The number of promoted electrons in MgH₃⁻ from density matrices under an energy cap

MgH₃⁻ is trigonal planar, in the yz plane with one bond along z. It has Mg–H = 1.80 Å. Ĥ is the Coulomb Hamiltonian of 6 electrons (10 more are frozen) in 7 orbitals: 3a₁′² 2e′⁴ of Hartree–Fock (RHF) in aug-cc-pVDZ, and the 4 virtual combinations closest to the ANO-RCC-MB space. Its rounded integrals define a finite-basis problem, not the continuum one. Energies are in mEh, with totals counted from E(RHF) = −201.310 Eh. The Fock levels are 3a₁′ −236 (58% on H), 2e′ −158 (67% on H), 2a₂″ 264 (100% on Mg), 4a₁′ 501 (58% on Mg) and 3e′ 534 (67% on Mg). Percentages are uncertified weights of orbitals on sets of like atoms and, below, of vectors in excitations i → a of the RHF determinant (only the largest are listed).

ψ is the lowest of 152 ¹A₁ states (in C₂v), and A is the number of promoted electrons, the total occupation of the orbitals that RHF leaves empty. Operators are projected on these states. Enclose ⟨A⟩ in ψ by semidefinite programs over the 245 elements of the one- and two-electron density matrices, given the electron number N, the spin S and an upper bound U on the energy. Bounds are rounded outwards. Widths are taken from the printed bounds; other table entries, intermediate steps and diagnostics use unrounded values.

The one-electron matrix of A has the rounded eigenvalues 0 (×3), 1 (×4). Filling the unrounded ones from either end with 3 pairs gives A₋ = 0 ≤ A ≤ A₊ = 6. Every state has ⟨O†O⟩ ≥ 0 for O ~ aa (D), a†a† (Q) and a†a (G), and ⟨O†O + OO†⟩ ≥ 0 for aaa (T1) and a†aa (T2). For O ~ a†a that keep its spin and spatial symmetry, the eigenstate ψ also obeys 7 Brillouin equations ⟨[Ĥ, O]⟩ = 0 (B) and, being the lowest, stability, ⟨[O†, [Ĥ, O]]⟩ ≥ 0 (St). So ⟨A⟩ lies between the extremes of A over all density matrices that pass these tests and have ⟨Ĥ⟩ ≤ U; no gap is needed. With U = −33.58, from full CI, verified dual solutions give these intervals, whose widths are in units of 0.0791, the distance from RHF's 0 to the uncertified true 0.0791:
conditions | largest block | seconds | energy ≥ | ⟨A⟩ | width
D and occupations ≤ 2 | 14 | 0.27 | −1157 | [A₋, 3.38] | 43
DQ | 14 | 0.37 | −63 | [0.01, 0.95] | 12
DQG | 21 | 0.50 | −38.9 | [0.03, 0.19] | 2.0
DQG + B | 21 | 0.70 | −38.9 | [0.03, 0.19] | 2.0
DQG + T1 + T2 | 124 | 11 | −33.654 | [0.072, 0.088] | 0.20
DQG + T1 + T2 + B | 124 | 12 | −33.654 | [0.072, 0.088] | 0.20

B removes under 3% of the DQG width. It cannot raise the energy bound, since the relaxed set is closed under orbital rotations. T1 and T2 take the distance from that bound to U from 5.32 to 0.074, for which a square-root law predicts a width of 0.16×√(0.074/5.32) ≈ 0.019; it is 0.016. Keeping occupations between 0 and 2, DQG + B gives [0.03, 0.29] without D, [0.03, 0.22] without Q and [0.01, 0.95] without G.

On states of this N and S, with the squares O†O sorted by O's spin, the DQG certificates read, with rounded multipliers, A − 0.03 ⪰ 0.00436(U − Ĥ) + squares, whose mean in ψ includes 34% from triplet G, 32% from singlet G and 17% from singlet D; and 0.19 − A ⪰ 0.0103(U − Ĥ) + squares, whose mean in ψ includes 29% from singlet G, 24% from singlet D and 23% from triplet G. DQG's extreme one-electron density matrices (uncertified) differ most in:
element | of A | at the minimum | in ψ | at the maximum
4a₁′ | 1 | 0.015 | 0.036 | 0.072
2e′ (one orbital) | 0 | 1.987 | 1.971 | 1.932
3a₁′–4a₁′ | 0 | 0.019 | 0.029 | 0.073
3a₁′ | 0 | 1.988 | 1.978 | 1.947
The minimum has |⟨[Ĥ, O]⟩| = 8.8 for the rotation of 3a₁′ into 4a₁′, and a violated doublet T2 condition, led by a†(2e′) a(3a₁′) a(4a₁′). The maximum has |⟨[Ĥ, O]⟩| = 14 for the rotation of 3a₁′ into 4a₁′, and a violated doublet T2 condition, led by a†(2e′) a(3a₁′) a(4a₁′).

Looser caps give these intervals, beside the extremes over genuine states under the same cap:
cap U | all ¹A₁ states (uncertified) | DQG | DQG + B | DQG + B + St
none | – | [A₋, A₊] | [A₋, A₊] | [A₋, 4.27]
0 (RHF) | [0.00, 0.33] | [A₋, 0.45] | [A₋, 0.45] | [A₋, 0.45]
−32.5 (CISD) | [0.053, 0.111] | [0.03, 0.21] | [0.03, 0.21] | [0.03, 0.21]
−33.58 (full CI) | [0.0763, 0.0818] | [0.03, 0.19] | [0.03, 0.19] | [0.03, 0.19]

With no cap, B and St leave 71% of DQG's interval, and B alone 100%. Every other configuration has A ≥ 1, so the RHF determinant has a weight of at least 0.912 in ψ.